Finite-size gap criteria for a 6-state chain with a matrix-product ground state

On an infinite chain with the states |0⟩, |1⟩, |2⟩, |3⟩, |4⟩, |5⟩, Ω has amplitudes ⋯A(s₁)A(s₂)⋯, where
A(0) = [[1,0,0], [0,1,0], [0,0,2]]
A(1) = [[2,0,0], [0,2,0], [0,0,1]]
A(2) = [[0,0,0], [2,0,0], [0,−2,0]]
A(3) = [[0,2,0], [0,0,−2], [0,0,0]]
A(4) = [[0,0,0], [0,0,0], [2,0,0]]
A(5) = [[0,0,2], [0,0,0], [0,0,0]]
In H = Σhᵢ, each h projects 2 adjacent sites on the kernel of their density matrix in Ω. Bound the bulk gap Δ.

All bounds are rounded outwards (lower ones down, upper ones up). The percentage width comes from the printed bounds, as does the factor after “at least”, which is rounded down.

The entries of A(s₁)A(s₂) give the 2-site states that occur in Ω:
(1,1): |00⟩ + 2|01⟩ + 2|10⟩ + 4|11⟩ + 4|32⟩ + 4|54⟩
(1,2): 2|03⟩ + 4|13⟩ + 2|30⟩ + 4|31⟩ − 4|52⟩
(1,3): 2|05⟩ + 4|15⟩ − 4|33⟩ + 4|50⟩ + 2|51⟩
(2,1): 2|02⟩ + 4|12⟩ + 2|20⟩ + 4|21⟩ − 4|34⟩
(2,2): |00⟩ + 2|01⟩ + 2|10⟩ + 4|11⟩ + 4|23⟩ + 4|32⟩
(2,3): −2|03⟩ − 4|13⟩ + 4|25⟩ − 4|30⟩ − 2|31⟩
(3,1): 4|04⟩ + 2|14⟩ − 4|22⟩ + 2|40⟩ + 4|41⟩
(3,2): −4|02⟩ − 2|12⟩ − 2|20⟩ − 4|21⟩ + 4|43⟩
(3,3): 4|00⟩ + 2|01⟩ + 2|10⟩ + |11⟩ + 4|23⟩ + 4|45⟩
They span 9 of 36 dimensions. Products of length 2 span all 3×3 matrices and 3 sites have exactly 9 zero-energy states. So on any longer stretch those differ only by their end indices, and Ω is the infinite chain's only one. The range of h is the orthogonal complement, spanned by these orthogonal vectors (squared norms in brackets):
φ₁ = |24⟩ (1); φ₂ = |35⟩ (1); φ₃ = |42⟩ (1); φ₄ = |44⟩ (1); φ₅ = |53⟩ (1); φ₆ = |55⟩ (1)
φ₇ = |01⟩ − |10⟩ (2); φ₈ = |01⟩ + |10⟩ − |23⟩ − |54⟩ (4); φ₉ = |01⟩ + |10⟩ + |23⟩ − 2|32⟩ − 2|45⟩ + |54⟩ (12); φ₁₀ = 4|00⟩ − 4|11⟩ + 3|32⟩ − 3|45⟩ (50); φ₁₁ = 12|00⟩ − 5|01⟩ − 5|10⟩ + 12|11⟩ − 5|23⟩ − 5|32⟩ − 5|45⟩ − 5|54⟩ (438)
φ₁₂ = |21⟩ + |34⟩ + |43⟩ (3); φ₁₃ = 2|02⟩ − |21⟩ + |43⟩ (6); φ₁₄ = |02⟩ − 3|12⟩ − 3|20⟩ + 2|21⟩ − 2|34⟩ (27); φ₁₅ = 2|02⟩ + 48|12⟩ − 60|20⟩ − 5|21⟩ + 14|34⟩ − 9|43⟩ (6210)
φ₁₆ = |13⟩ + |25⟩ + |52⟩ (3); φ₁₇ = |13⟩ − |25⟩ − 2|30⟩ (6); φ₁₈ = 3|03⟩ − 2|13⟩ − |30⟩ + 3|31⟩ + 2|52⟩ (27); φ₁₉ = 60|03⟩ + 5|13⟩ + 9|25⟩ − 2|30⟩ − 48|31⟩ − 14|52⟩ (6210)
φ₂₀ = |04⟩ + |22⟩ (2); φ₂₁ = |14⟩ − |40⟩ (2); φ₂₂ = |14⟩ + |40⟩ − |41⟩ (3); φ₂₃ = 3|04⟩ − 2|14⟩ − 3|22⟩ − 2|40⟩ − 4|41⟩ (42)
φ₂₄ = |05⟩ − |51⟩ (2); φ₂₅ = |15⟩ + |33⟩ (2); φ₂₆ = |05⟩ − |50⟩ + |51⟩ (3); φ₂₇ = 2|05⟩ − 3|15⟩ + 3|33⟩ + 4|50⟩ + 2|51⟩ (42)

H² is H plus anticommutators, and only those of overlapping terms can be negative. Projectors obey {h₁,h₂} ≥ −c(h₁ + h₂), where c² is the largest eigenvalue x < 1 of h₁h₂. Its distinct blocks with such an x above 0, with the inner products of the unnormalized vectors:
On the 38 states connected to |000⟩ h₁ and h₂ have ranks 26 and 26; x = 0.440
On the 33 states connected to |002⟩ h₁ and h₂ have ranks 23 and 23; x = 0.400
On the 27 states connected to |004⟩ h₁ and h₂ have ranks 20 and 20; x = 0.317
On the 16 states connected to |024⟩ h₁ and h₂ have ranks 13 and 13; (x − 1)¹⁰(648025x³ − 357099x² + 40752x − 1024) = 0; x = 0.406
φ₃|2⟩, φ₄|0⟩, φ₄|1⟩, φ₂₀|4⟩, φ₂₁|4⟩, φ₂₂|4⟩, φ₂₃|4⟩ against |2⟩φ₁, |0⟩φ₄, |1⟩φ₄, |4⟩φ₂₀, |4⟩φ₂₁, |4⟩φ₂₂, |4⟩φ₂₃: [[0,0,0,1,0,0,−3], [0,0,0,0,−1,1,−2], [0,0,0,0,0,−1,−4], [1,1,0,0,0,0,0], [0,0,1,−1,0,0,−3], [0,0,1,1,−1,−1,5], [−3,3,−2,−2,−4,−4,2]]; (49x − 4)(x − 1)⁶ = 0; x = 4/49
So c ≤ 0.664: H² ≥ (1 − 2c)H has coefficient −0.328 and fails.

Finite-size criteria. Let εₘ be the least nonzero level of m consecutive terms. Here ε₃ ≥ 0.2211, so for weights wⱼ the translates of (Σwⱼhⱼ)² sum to at least ε₃(Σwⱼ)²H/3, by Cauchy–Schwarz. That sum counts the products of terms n apart with weight qₙ = Σwⱼwⱼ₊ₙ. Compared with q₁H², it lacks only products of commuting terms, which are ≥ 0, and h² = h bounds its excess.
Knabe's flat weights: w = (1, 1, 1), q = (3, 2, 1), so 2H² + H ≥ (3²/3)·0.2211H, which is empty unless ε₃ > 1/3.
Gosset and Mozgunov's j(m + 1 − j): w = (3, 4, 3), q = (34, 24, 9), so 24H² + 10H ≥ (10²/3)·0.2211H, which is empty unless ε₃ > 3/10.

The transfer map E(X) = ΣA(s)XA(s)ᵀ is [[5,4,4], [4,5,4], [4,4,5]] on X₁₁,X₂₂,X₃₃, [[5,−4], [−4,4]] on X₁₂,X₂₃ (likewise transposed) and 4 on X₁₃ (likewise transposed). From (x − 1)²(x − 4)²(x − 13)(x² − 9x + 4)² = 0 its top eigenvalue is λ = 13, with left eigenvector L = diag(1, 1, 1) and right R = diag(1, 1, 1). The next in modulus is 8.53, so the correlation length is 2.37.

Upper bound. Superpose, with phases zˣ = e^(ikx), the states in which site x has B in place of A, where B(0) = e₁₂ − e₂₃, B(1) = 2e₁₂ − 2e₂₃, B(2) = 2e₁₁ + 2e₃₃, B(3) = −4e₁₃, B(4) = 0, B(5) = 0 in matrix units eᵢⱼ. A term of H feels only the copies with B under it, and each φ with N ≠ 0 contributes:
φ | N = ⟨φ|BA + zAB⟩ | tr(N†LNR)/‖φ‖²
φ₁ | 4e₃₁ | 16
φ₃ | 4ze₃₁ | 16
φ₇ | 3e₂₃ | 9/2
φ₈ | 4ze₁₂ + (−5+4z)e₂₃ | 57/4 − 10 cos k
φ₉ | (−8+4z)e₁₂ + (−5−4z)e₂₃ | 121/12 − 2 cos k
φ₁₀ | (12−12z)e₁₂ | 144/25 − (144/25) cos k
φ₁₁ | (−20+40z)e₁₂ + (−23+20z)e₂₃ | 2929/438 − (420/73) cos k
φ₁₂ | −4e₁₁ + 4ze₂₂ + (2−4z)e₃₃ | 52/3 − (16/3) cos k
φ₁₃ | 4ze₁₁ + (4−4z)e₂₂ + (−2−4z)e₃₃ | 34/3 − (8/3) cos k
φ₁₄ | (8−10z)e₁₁ + (−10+2z)e₂₂ − 8e₃₃ | 332/27 − (200/27) cos k
φ₁₅ | (−56+196z)e₁₁ + (196−140z)e₂₂ + (−250+36z)e₃₃ | 26.307 − 15.271 cos k
φ₁₆ | −4ze₁₃ | 16/3
φ₁₇ | (8−4z)e₁₃ | 40/3 − (32/3) cos k
φ₁₈ | (−2+2z)e₁₃ | 8/27 − (8/27) cos k
φ₁₉ | (104−140z)e₁₃ | 4.8979 − (2912/621) cos k
φ₂₀ | (−2+4z)e₂₁ − 4e₃₂ | 18 − 8 cos k
φ₂₁ | −4e₂₁ − 2ze₃₂ | 10
φ₂₂ | −4e₂₁ − 2ze₃₂ | 20/3
φ₂₃ | (2−12z)e₂₁ + (12−20z)e₃₂ | 346/21 − (88/7) cos k
The sum 215.55 − 90.415 cos k, over λ²tr(LR) = 507, is the energy per site: 0.2468 at k = 0. Copies 0,1,2,3 sites apart overlap by 34/39, 51/169, 0.293, 0.196, and the Fourier sum of all overlaps is the squared norm per site, 269/84. So Δ ≤ 0.0771. The single mode Σₓe^(ikx)(Oₓ − ⟨O⟩)Ω with O = |2⟩⟨4| and k = 0 gives 0.490. Optimizing B on 1, 2 sites (45, 270 parameters, 0.1 s) gives Δ ≤ 0.0745, 0.0698 at k = 0.

The lower bounds from each length follow, but no length makes a finite-size criterion positive. A semidefinite program also finds a γ for which H² − γH splits into positive m-term pieces and positive distant products, so Δ ≥ γ.
m | largest matrix | εₘ ≥ | unknowns in the program | γ | seconds
2 | 38 | 0.3367 | 61 | fails (≈ −0.20) | 0.08
3 | 196 | 0.2211 | 2678 | 0.00855 | 10

So 0.00855 ≤ Δ ≤ 0.0698, a width of 88% of the upper bound. The level ε₃ exceeds Δ by a factor of at least 3.1.